How much charge puts BLi⁷⁺'s 2pπ level at −7.03125?

An electron in ℝ³ has H = −½Δ − λ(5/r_A + 3/r_B) in atomic units, with A and B fixed 0.4 apart. 2pπ is the lowest level with axial angular momentum 1. We enclose the coupling λ at which its energy is −7.03125.

Bounds are rounded outwards (lower ones down, upper ones up), and the denominator ⟨P·WP⟩ is rounded down. Gaps come from the printed bounds.

Put ξ = (r_A+r_B)/0.4, η = (r_B−r_A)/0.4 and ψ = (x+iy)e^(−0.75ξ)P(ξ,η), with AB along z. Times 2r_Ar_B, the equation becomes LP = λWP, with W = 3.2ξ + 0.8η ≥ 2.4 and
LP = −(ξ²−1)(P_ξξ − 1.5P_ξ) − 4ξ(P_ξ − 0.75P) − (1−η²)(P_ηη − 0.5625P) + 4ηP_η.
L is symmetric for the weight [(ξ²−1)(1−η²)]e^(−1.5ξ), under which ξ and η are independent, with ⟨ξ⟩ = 13/5, ⟨ξ²⟩ = 119/15, ⟨ξ³⟩ = 1277/45, ⟨ξ⁴⟩ = 5309/45, ⟨η²⟩ = 1/5, ⟨η⁴⟩ = 3/35, ⟨η⁶⟩ = 1/21 and ⟨η⁸⟩ = 1/33.

λ is the lowest eigenvalue of this problem, and Temple's bound needs a floor ρ under the second. The values of 1/λ are the eigenvalues of the attraction relative to −½Δ + 7.03125. For one charge Z they are (4/15)Z times 1/2 (once), 1/3, 1/4, …, from hydrogen's levels at m = 1. By Weyl's inequality, the sum's second is at most A's second plus B's first. So 1/λ₂ ≤ (4/3)(1/3) + (4/5)(1/2), and ρ = 45/38 will do. Adding the two top ones already gives λ ≥ 15/16.

L acts as
L(1) = 0.5625 + 3ξ − 0.5625η²,
L(η) = 4.5625η + 3ξη − 0.5625η³,
L(η²) = −2 + 10.5625η² + 3ξη² − 0.5625η⁴,
L(ξ) = −1.5 − 3.4375ξ + 4.5ξ² − 0.5625ξη²,
so P = 32 + ξ + 7η + 2η² has LP = 12.5 + 92.5625ξ + 31.9375η + 4.5ξ² + 21ξη + 3.125η² + 5.4375ξη² − 3.9375η³ − 1.125η⁴ and WP = 102.4ξ + 25.6η + 3.2ξ² + 23.2ξη + 5.6η² + 6.4ξη² + 1.6η³.
Then ⟨P·LP⟩/⟨P·WP⟩ ≈ 10492.71/10632.34, the mean, is between 0.98686 and 0.98687, so λ ≤ 0.98687. The residual f = LP − 0.99WP is
12.5 − 8.8135ξ + 6.5935η + 1.332ξ² − 1.968ξη − 2.419η² − 0.8985ξη² − 5.5215η³ − 1.125η⁴.
Averaged over η, f² is about 146.45 − 217.46ξ + 113.44ξ² − 23.958ξ³ + 1.7742ξ⁴, and its exact coefficients give ⟨f²⟩ ≤ 10.5. The variance is at most ⟨f²/W⟩/⟨P·WP⟩, and W ≥ 2.4 puts that under 10.5/(2.4×10632.34) ≤ 0.000412. Temple's bound, mean − variance/(ρ − mean), is λ ≥ 0.98686 − 0.000412/(45/38 − 0.98687) ≥ 0.9847.

Goerisch's device recovers what W ≥ 2.4 wastes: for any polynomial w, ⟨f²/W⟩ ≤ 2⟨fw⟩ − ⟨Ww²⟩ + ⟨(f−Ww)²⟩/2.4. From 4.38 at w = 0, the best w of degrees (0,1) in ξ and η gives 3.88 (λ ≥ 0.98501), (1,2) gives 2.37 (λ ≥ 0.98573), (1,4) gives 2.30 (λ ≥ 0.98576), (2,6) gives 1.37 (λ ≥ 0.98620) and (4,8) gives 1.06 (λ ≥ 0.98635).

At w = 0, dropping any term but the 32 from 32 + ξ + 7η + 2η² leaves [0.956, 0.991] without 7η, [0.9795, 0.9872] without 2η² and [0.9786, 0.9875] without ξ.

Lehmann's method maximizes Temple's bound over all P of given degrees in ξ and η, still with ρ = 45/38. The small w has the same degrees as P, and the large w, which the gap refers to, one more in ξ and two more in η. Each row raises whichever degree turns out to help more.
degrees | λ ≥ (small w) | λ ≥ (large w) | λ ≤ | gap/λ | time
(0,0) | 0.948 | 0.974 | 0.992 | 1.8% | 1 ms
(0,1) | 0.9757 | 0.9826 | 0.9878 | 0.53% | 2 ms
(1,1) | 0.9810 | 0.9847 | 0.9872 | 0.25% | 4 ms
(1,2) | 0.98589 | 0.98635 | 0.98685 | 0.051% | 7 ms
(2,2) | 0.98653 | 0.98666 | 0.98680 | 0.014% | 20 ms
(3,2) | 0.986668 | 0.986740 | 0.986795 | 0.0056% | 20 ms
(3,3) | 0.986741 | 0.986763 | 0.986793 | 0.0030% | 40 ms
(4,3) | 0.9867753 | 0.9867821 | 0.9867911 | 0.00091% | 80 ms
(5,3) | 0.9867847 | 0.9867875 | 0.9867908 | 0.00033% | 0.1 s

By scaling, charges 5 and 3 at the distance 0.4λ have the energy (−7.03125)/λ². By the virial theorem, distance times energy falls as they part, so BLi⁷⁺ at 0.4 has 2pπ below (−7.03125)/0.986791 ≤ −7.125.